Local energies for Rydberg atoms with blockade on a star with three arms

The bonds ⟨ij⟩ are 1–2, 1–3, 1–4. Each atom is 0 or 1 (excited, at energy δ), and bonded atoms are never both excited. Each allowed flip has amplitude −g. Enclose the lowest eigenvalue E₀ for
  (a) g = 3; δ = −4
  (b) g = 1; δ = −6
  (c) g = 1; δ = −2 on site 1 and 0 elsewhere

Bounds are rounded outwards (lower ones down, upper ones up). Percentages come from the rounded numbers as printed.

(a) No off-diagonal element is positive, so by Perron–Frobenius some ground state is nonnegative and has every symmetry. Up to the site permutations (2 3 4) and (2 3), the amplitudes (with their weights) are ψ₁ on 0000 (1), ψ₂ on 1000 (1), ψ₃ on 0100 (3), ψ₄ on 0110 (3), ψ₅ on 0111 (1). The weight w counts the configurations that share an amplitude. H is symmetric for the squared norm Σ wψ², and ⟨H⟩ = Σ wψ(Hψ)/Σ wψ². On the amplitudes, H acts as
  (Hψ)₁ = −3ψ₂ − 9ψ₃
  (Hψ)₂ = −3ψ₁ − 4ψ₂
  (Hψ)₃ = −3ψ₁ − 4ψ₃ − 6ψ₄
  (Hψ)₄ = −6ψ₃ − 8ψ₄ − 3ψ₅
  (Hψ)₅ = −9ψ₄ − 12ψ₅
The row sums are −12, −7, −13, −17, −21, so E₀ ≥ −21 (Gershgorin).

For any positive ψ, the lowest level is a weighted average of the entry-by-entry ratios Hψ/ψ, as the overlap of ψ with that nonnegative ground state shows. So the least ratio is a lower bound (Barta), while ⟨H⟩ is an upper bound. ψ = (2, 1, 2, 3, 5) gives Hψ = (−21, −10, −32, −51, −87), with ratios −10.5, −10, −16, −17, −17.4. The least gives E₀ ≥ −87/5 = −17.4, and ⟨H⟩ = (−42 − 10 − 192 − 459 − 435)/(4 + 1 + 12 + 27 + 25) = −1138/69 ≤ −16.4927.

ψ = (2, 1, 3, 5, 9) gives Hψ = (−30, −10, −48, −85, −153), with ratios −15, −10, −16, −17, −17. The least gives E₀ ≥ −17, and ⟨H⟩ = (−60 − 10 − 432 − 1275 − 1377)/(4 + 1 + 27 + 75 + 81) = −1577/94 ≤ −16.7765.

ψ = (11, 3, 19, 35, 65) gives Hψ = (−180, −45, −319, −589, −1095), with ratios of about −16.36, −15, −16.79, −16.83, −16.85. The least gives E₀ ≥ −219/13 ≥ −16.8462, and ⟨H⟩ = (−1980 − 135 − 18183 − 61845 − 71175)/(121 + 9 + 1083 + 3675 + 4225) ≤ −16.8240.

Hence −16.8462 ≤ E₀ ≤ −16.8240, a gap of 0.46% of the trial energy's depth below the best unsymmetrized configuration (at −12). Numerically (uncertified) E₀ ≈ −16.8248, so the lower bound has 96% of the slack.

(b) Now
  (Hψ)₁ = −ψ₂ − 3ψ₃
  (Hψ)₂ = −ψ₁ − 6ψ₂
  (Hψ)₃ = −ψ₁ − 6ψ₃ − 2ψ₄
  (Hψ)₄ = −2ψ₃ − 12ψ₄ − ψ₅
  (Hψ)₅ = −3ψ₄ − 18ψ₅
The row sums are −4, −7, −9, −15, −21, so E₀ ≥ −21.

ψ = (1, 1, 1, 1, 4) gives Hψ = (−4, −7, −9, −18, −75), with ratios −4, −7, −9, −18, −18.75. The least gives E₀ ≥ −75/4 = −18.75, and ⟨H⟩ = (−4 − 7 − 27 − 54 − 300)/(1 + 1 + 3 + 3 + 16) = −49/3 ≤ −16.3333.

ψ = (1, 1, 1, 3, 17) gives Hψ = (−4, −7, −13, −55, −315), with ratios of about −4, −7, −13, −18.33, −18.53. The least gives E₀ ≥ −315/17 ≥ −18.5295, and ⟨H⟩ = (−4 − 7 − 39 − 495 − 5355)/(1 + 1 + 3 + 27 + 289) = −5900/321 ≤ −18.3800.

ψ = (1, 1, 2, 11, 67) gives Hψ = (−7, −7, −35, −203, −1239), with ratios of about −7, −7, −17.5, −18.45, −18.49. The least gives E₀ ≥ −1239/67 ≥ −18.4926, and ⟨H⟩ = (−7 − 7 − 210 − 6699 − 83013)/(1 + 1 + 12 + 363 + 4489) ≤ −18.4825.

Hence −18.4926 ≤ E₀ ≤ −18.4825, a gap of 2.1% of the trial energy's depth below the best unsymmetrized configuration (at −18). Numerically E₀ ≈ −18.4868, so the lower bound has 57% of the slack.

(c) Now
  (Hψ)₁ = −ψ₂ − 3ψ₃
  (Hψ)₂ = −ψ₁ − 2ψ₂
  (Hψ)₃ = −ψ₁ − 2ψ₄
  (Hψ)₄ = −2ψ₃ − ψ₅
  (Hψ)₅ = −3ψ₄
The row sums are −4, −3, −3, −3, −3, so E₀ ≥ −4.

ψ = (5, 4, 4, 4, 4) gives Hψ = (−16, −13, −13, −12, −12), with ratios −3.2, −3.25, −3.25, −3, −3. The least gives E₀ ≥ −13/4 = −3.25, and ⟨H⟩ = (−80 − 52 − 156 − 144 − 48)/(25 + 16 + 48 + 48 + 16) = −160/51 ≤ −3.1372.

ψ = (17, 15, 13, 12, 12) gives Hψ = (−54, −47, −41, −38, −36), with ratios of about −3.18, −3.13, −3.15, −3.17, −3. The least gives E₀ ≥ −54/17 ≥ −3.1765, and ⟨H⟩ = (−918 − 705 − 1599 − 1368 − 432)/(289 + 225 + 507 + 432 + 144) = −5022/1597 ≤ −3.1446.

ψ = (62, 54, 47, 43, 41) gives Hψ = (−195, −170, −148, −135, −129), with ratios of about −3.15, −3.15, −3.15, −3.14, −3.15. The least gives E₀ ≥ −148/47 ≥ −3.1490, and ⟨H⟩ = (−12090 − 9180 − 20868 − 17415 − 5289)/(3844 + 2916 + 6627 + 5547 + 1681) ≤ −3.1453.

Hence −3.1490 ≤ E₀ ≤ −3.1453, a gap of 0.32% of the trial energy's depth below the best unsymmetrized configuration (at −2). Numerically E₀ ≈ −3.14538, so the lower bound has 98% of the slack.